Ising network of six spins with a uniform cavity mode

With Pauli matrices X, Y, Z, and no cut-off on the quanta, whose energy is the unit,
H = h + a†a + gV(a + a†), g = 0.2,
h = X₁ + X₂ + X₃ + X₄ + X₅ + X₆ + 0.25(Z₁Z₂ + Z₁Z₃ + Z₂Z₃ + Z₂Z₄ + Z₂Z₅ + Z₂Z₆ + Z₃Z₄ + Z₃Z₆ + Z₄Z₅),
V = Z₁ + Z₂ + Z₃ + Z₄ + Z₅ + Z₆.
Enclose the lowest energy E.

Bounds are rounded outwards (lower ones down, upper ones up). Gaps come from the printed numbers.

h has the lowest level −6.1229. With |A|² = A†A, dropping |a + gV|² leaves h − 0.04V² ≥ −6.315, where
V² = 6 + 2(Z₁Z₂ + Z₁Z₃ + Z₁Z₄ + Z₁Z₅ + Z₁Z₆ + Z₂Z₃ + Z₂Z₄ + Z₂Z₅ + Z₂Z₆ + Z₃Z₄ + Z₃Z₅ + Z₃Z₆ + Z₄Z₅ + Z₄Z₆ + Z₅Z₆).
The bound ignores the commutators
C = [h, V] = −2i(Y₁ + Y₂ + Y₃ + Y₄ + Y₅ + Y₆),
D = [V, C] = −4(X₁ + X₂ + X₃ + X₄ + X₅ + X₆),
C†C = 24 + 8(Y₁Y₂ + Y₁Y₃ + Y₁Y₄ + Y₁Y₅ + Y₁Y₆ + Y₂Y₃ + Y₂Y₄ + Y₂Y₅ + Y₂Y₆ + Y₃Y₄ + Y₃Y₅ + Y₃Y₆ + Y₄Y₅ + Y₄Y₆ + Y₅Y₆).

Eigenstates have ⟨[H, Va]⟩ = ⟨(C − V)a − gV²⟩ = 0. Adding cg times this and its adjoint turns the square into |a + g(1 − c)V − gcC|², and leaves h − g²[(1 + c²)V² − c(1 − c)D + c²C†C]. Its lowest level, a lower bound on E for any c, is at least −6.243 at c = 0.1, −6.224 at 0.15, −6.217 at 0.2, −6.222 at 0.25 and −6.238 at 0.3 (near the best of eleven values tried, 20 ms in all). For c = 0.2 the operator is
h − 0.0416V² + 0.0064D − 0.0016C†C = −0.288 + 0.9744(X₁ + X₂ + X₃ + X₄ + X₅ + X₆) − 0.0128(Y₁Y₂ + Y₁Y₃ + Y₁Y₄ + Y₁Y₅ + Y₁Y₆ + Y₂Y₃ + Y₂Y₄ + Y₂Y₅ + Y₂Y₆ + Y₃Y₄ + Y₃Y₅ + Y₃Y₆ + Y₄Y₅ + Y₄Y₆ + Y₅Y₆) + 0.1668(Z₁Z₂ + Z₁Z₃ + Z₂Z₃ + Z₂Z₄ + Z₂Z₅ + Z₂Z₆ + Z₃Z₄ + Z₃Z₆ + Z₄Z₅) − 0.0832(Z₁Z₄ + Z₁Z₅ + Z₁Z₆ + Z₃Z₅ + Z₄Z₆ + Z₅Z₆).

The adiabatic bound works with the coordinate q = (a + a†)/2 instead. The zero-point energy of an oscillator of frequency κ gives a†a ≥ (1 − κ²)q² − (1 − κ)/2, and what is left can be minimized at each q. The lowest level of h + 0.4qV is concave in q, so it lies above its chords, and its slope is at most 2.4 in size. At q = 0, ±0.2, …, ±1.4 it is at least −6.123, −6.135, −6.168, −6.224, −6.301, −6.4, −6.52, −6.66. With κ = 0.7 the worst piece is −6.123 − 0.06q + 0.51q² − 0.15, at q ≈ 0.059, so E ≥ −6.275. A finer and wider grid gives −6.199 at κ = 0.85, and a coherent state at q = 0 gives E ≤ −6.122.

Ritz gives −6.1731 with 1 quantum, −6.17713 with 2 and −6.1775182 with 4. From below, E ≥ x if every 64×64 pivot Fₙ = h + n − x − (n + 1)g²VFₙ₊₁⁻¹V is positive, where a completed square shows Fₙ ≥ n/2 for large n. With that and Ritz at 17 quanta, E is in [−6.1775205, −6.1775204] (90 ms). Relative to the shift from h's level (≈ 0.0546) the gaps are 252% (square), 72% (commutator) and 39% (adiabatic).

uncertified means | h | V² | D | C†C
lowest level at c = 0 | −6.11 | 5.16 | 23.70 | 27.80
at c = 0.2 | −6.11 | 5.01 | 23.66 | 28.60
Ritz state, with ⟨a†a⟩ ≈ 0.021 | −6.08 | 4.80 | 23.46 | 31.23

As g varies, with the lower bounds on the left:
g | square | commutator (c) | adiabatic (κ) | E | coherent state
0.05 | −6.135 | −6.129 (0.2) | −6.128 (0.99) | [−6.127, −6.126] | −6.122
0.1 | −6.169 | −6.145 (0.2) | −6.143 (0.96) | [−6.136, −6.135] | −6.122
0.15 | −6.228 | −6.174 (0.2) | −6.168 (0.92) | [−6.153, −6.152] | −6.122
0.2 | −6.315 | −6.217 (0.2) | −6.199 (0.85) | [−6.178, −6.177] | −6.122
0.3 | −6.604 | −6.368 (0.2) | −6.324 (0.6) | [−6.265, −6.264] | −6.122
0.4 | −7.183 | −6.741 (0.25) | −6.656 (0.15) | [−6.497, −6.496] | −6.195